Kerr modes with hopping on a star with four arms

The a are boson annihilation operators, with no limit on the numbers n = a†a. Enclose the lowest eigenvalue E₀ of
  (a) H = 2a₁†a₁ + 2a₂†a₂ + 2a₃†a₃ + 2a₄†a₄ + 2a₅†a₅ + a₁†²a₁² + 2a₂†²a₂² + 2a₃†²a₃² + 2a₄†²a₄² + 2a₅†²a₅² − (6a₁ + 6a₂ + 6a₃ + 6a₄ + 6a₅ + 3a₂†a₁ + 3a₃†a₁ + 3a₄†a₁ + 3a₅†a₁ + h.c.)
  (b) H = −8a₁†a₁ + a₂†a₂ + a₃†a₃ + a₄†a₄ + a₅†a₅ + 2a₁†²a₁² + 2a₂†²a₂² + 2a₃†²a₃² + 2a₄†²a₄² + 2a₅†²a₅² − (4a₁ + 4a₂ + 4a₃ + 4a₄ + 4a₅ + a₂†a₁ + a₃†a₁ + a₄†a₁ + a₅†a₁ + h.c.)
  (c) H = 2a₁†a₁ + 6a₂†a₂ + 2a₃†a₃ + 6a₄†a₄ + 6a₅†a₅ + a₁†²a₁² + a₂†²a₂² + 2a₃†²a₃² + a₄†²a₄² + 2a₅†²a₅² − (4a₁ + 12a₂ + 12a₃ + 12a₄ + 4a₅ + 6a₂†a₁ + 4a₃†a₁ + 6a₄†a₁ + 6a₅†a₁ + h.c.)
  (d) H = a₂†a₂ + a₃†a₃ + a₄†a₄ + a₅†a₅ + 2a₁†²a₁² + a₂†²a₂² + a₃†²a₃² + a₄†²a₄² + a₅†²a₅² − (3a₁ + 12a₂ + 12a₃ + 12a₄ + 12a₅ + a₂†a₁ + a₃†a₁ + a₄†a₁ + a₅†a₁ + h.c.)

Bounds are rounded outwards (lower ones down, upper ones up). Percentages come from the rounded numbers as printed.

(a) With |A|² = A†A, put each term that changes the n's into a square:
  (1/2)|2a₁ − 3a₂|² = 2a₁†a₁ + (9/2)a₂†a₂ − (3a₂†a₁ + h.c.)
  (1/2)|2a₁ − 3a₃|² = 2a₁†a₁ + (9/2)a₃†a₃ − (3a₃†a₁ + h.c.)
  (1/2)|2a₁ − 3a₄|² = 2a₁†a₁ + (9/2)a₄†a₄ − (3a₄†a₁ + h.c.)
  (1/2)|2a₁ − 3a₅|² = 2a₁†a₁ + (9/2)a₅†a₅ − (3a₅†a₁ + h.c.)
  3|−2 + a₁|² = 12 + 3a₁†a₁ − (6a₁ + h.c.)
  |−3 + 2a₂|² = 9 + 4a₂†a₂ − (6a₂ + h.c.)
  |−3 + 2a₃|² = 9 + 4a₃†a₃ − (6a₃ + h.c.)
  |−3 + 2a₄|² = 9 + 4a₄†a₄ − (6a₄ + h.c.)
  |−3 + 2a₅|² = 9 + 4a₅†a₅ − (6a₅ + h.c.)
Since a†²a² = n(n − 1), what is left is −48 and a function of each whole number n:
  n₁(n₁ − 1) − 9n₁ ≥ −25, at n₁ = 5
  2n₂(n₂ − 1) − (13/2)n₂ ≥ −9, at n₂ = 2
  2n₃(n₃ − 1) − (13/2)n₃ ≥ −9, at n₃ = 2
  2n₄(n₄ − 1) − (13/2)n₄ ≥ −9, at n₄ = 2
  2n₅(n₅ − 1) − (13/2)n₅ ≥ −9, at n₅ = 2
The squares are nonnegative, so adding all this gives E₀ ≥ −109.

For an upper bound, take coherent states with α = (2, 1.4, 1.4, 1.4, 1.4), which replace each a and a† by its α. Then ⟨H⟩ = 2·4 + 2·1.96 + 2·1.96 + 2·1.96 + 2·1.96 + 16 + 2·3.8416 + 2·3.8416 + 2·3.8416 + 2·3.8416 − 12·2 − 12·1.4 − 12·1.4 − 12·1.4 − 12·1.4 − 6·2.8 − 6·2.8 − 6·2.8 − 6·2.8 = −87.9872.

Hence −109 ≤ E₀ ≤ −87.9872, a gap of 24% of the trial energy's depth below the vacuum (at 0).

(b) Take
  (1/2)|a₁ − 2a₂|² = (1/2)a₁†a₁ + 2a₂†a₂ − (a₂†a₁ + h.c.)
  (1/2)|a₁ − 2a₃|² = (1/2)a₁†a₁ + 2a₃†a₃ − (a₃†a₁ + h.c.)
  (1/2)|a₁ − 2a₄|² = (1/2)a₁†a₁ + 2a₄†a₄ − (a₄†a₁ + h.c.)
  (1/2)|a₁ − 2a₅|² = (1/2)a₁†a₁ + 2a₅†a₅ − (a₅†a₁ + h.c.)
  2|−2 + a₁|² = 8 + 2a₁†a₁ − (4a₁ + h.c.)
  (1/3)|−4 + 3a₂|² = 16/3 + 3a₂†a₂ − (4a₂ + h.c.)
  (1/3)|−4 + 3a₃|² = 16/3 + 3a₃†a₃ − (4a₃ + h.c.)
  (1/3)|−4 + 3a₄|² = 16/3 + 3a₄†a₄ − (4a₄ + h.c.)
  (1/3)|−4 + 3a₅|² = 16/3 + 3a₅†a₅ − (4a₅ + h.c.)
What is left is −88/3 and
  2n₁(n₁ − 1) − 12n₁ ≥ −24, at n₁ = 3
  2n₂(n₂ − 1) − 4n₂ ≥ −4, at n₂ = 1
  2n₃(n₃ − 1) − 4n₃ ≥ −4, at n₃ = 1
  2n₄(n₄ − 1) − 4n₄ ≥ −4, at n₄ = 1
  2n₅(n₅ − 1) − 4n₅ ≥ −4, at n₅ = 1
So E₀ ≥ −208/3 ≥ −69.3334.

For an upper bound, take coherent states with α = (1.8, 1, 1, 1, 1). Then ⟨H⟩ = −8·3.24 + 1 + 1 + 1 + 1 + 2·10.4976 + 2 + 2 + 2 + 2 − 8·1.8 − 8 − 8 − 8 − 8 − 2·1.8 − 2·1.8 − 2·1.8 − 2·1.8 = −53.7248.

Hence −69.3334 ≤ E₀ ≤ −53.7248, a gap of 29% of the trial energy's depth below the vacuum (at 0).

(c) Take
  (1/2)|3a₁ − 4a₂|² = (9/2)a₁†a₁ + 8a₂†a₂ − (6a₂†a₁ + h.c.)
  (2/3)|2a₁ − 3a₃|² = (8/3)a₁†a₁ + 6a₃†a₃ − (4a₃†a₁ + h.c.)
  (1/2)|3a₁ − 4a₄|² = (9/2)a₁†a₁ + 8a₄†a₄ − (6a₄†a₁ + h.c.)
  3|a₁ − 2a₅|² = 3a₁†a₁ + 12a₅†a₅ − (6a₅†a₁ + h.c.)
  (4/3)|−3 + a₁|² = 12 + (4/3)a₁†a₁ − (4a₁ + h.c.)
  6|−2 + a₂|² = 24 + 6a₂†a₂ − (12a₂ + h.c.)
  6|−2 + a₃|² = 24 + 6a₃†a₃ − (12a₃ + h.c.)
  6|−2 + a₄|² = 24 + 6a₄†a₄ − (12a₄ + h.c.)
  2|−2 + a₅|² = 8 + 2a₅†a₅ − (4a₅ + h.c.)
What is left is −92 and
  n₁(n₁ − 1) − 14n₁ ≥ −56, at n₁ = 7
  n₂(n₂ − 1) − 8n₂ ≥ −20, at n₂ = 4
  2n₃(n₃ − 1) − 10n₃ ≥ −18, at n₃ = 3
  n₄(n₄ − 1) − 8n₄ ≥ −20, at n₄ = 4
  2n₅(n₅ − 1) − 8n₅ ≥ −12, at n₅ = 2
So E₀ ≥ −218.

For an upper bound, take coherent states with α = (2.5, 2, 1.5, 2, 1.5). Then ⟨H⟩ = 2·6.25 + 6·4 + 2·2.25 + 6·4 + 6·2.25 + 39.0625 + 16 + 2·5.0625 + 16 + 2·5.0625 − 8·2.5 − 24·2 − 24·1.5 − 24·2 − 8·1.5 − 12·5 − 8·3.75 − 12·5 − 12·3.75 = −189.1875.

Hence −218 ≤ E₀ ≤ −189.1875, a gap of 15% of the trial energy's depth below the vacuum (at 0).

(d) Take
  |a₁ − a₂|² = a₁†a₁ + a₂†a₂ − (a₂†a₁ + h.c.)
  |a₁ − a₃|² = a₁†a₁ + a₃†a₃ − (a₃†a₁ + h.c.)
  |a₁ − a₄|² = a₁†a₁ + a₄†a₄ − (a₄†a₁ + h.c.)
  |a₁ − a₅|² = a₁†a₁ + a₅†a₅ − (a₅†a₁ + h.c.)
  (1/2)|−3 + 2a₁|² = 9/2 + 2a₁†a₁ − (3a₁ + h.c.)
  6|−2 + a₂|² = 24 + 6a₂†a₂ − (12a₂ + h.c.)
  6|−2 + a₃|² = 24 + 6a₃†a₃ − (12a₃ + h.c.)
  6|−2 + a₄|² = 24 + 6a₄†a₄ − (12a₄ + h.c.)
  6|−2 + a₅|² = 24 + 6a₅†a₅ − (12a₅ + h.c.)
What is left is −201/2 and
  2n₁(n₁ − 1) − 6n₁ ≥ −8, at n₁ = 2
  n₂(n₂ − 1) − 6n₂ ≥ −12, at n₂ = 3
  n₃(n₃ − 1) − 6n₃ ≥ −12, at n₃ = 3
  n₄(n₄ − 1) − 6n₄ ≥ −12, at n₄ = 3
  n₅(n₅ − 1) − 6n₅ ≥ −12, at n₅ = 3
So E₀ ≥ −313/2 = −156.5.

For an upper bound, take coherent states with α = (1.4, 1.8, 1.8, 1.8, 1.8). Then ⟨H⟩ = 3.24 + 3.24 + 3.24 + 3.24 + 2·3.8416 + 10.4976 + 10.4976 + 10.4976 + 10.4976 − 6·1.4 − 24·1.8 − 24·1.8 − 24·1.8 − 24·1.8 − 2·2.52 − 2·2.52 − 2·2.52 − 2·2.52 = −138.7264.

Hence −156.5 ≤ E₀ ≤ −138.7264, a gap of 13% of the trial energy's depth below the vacuum (at 0).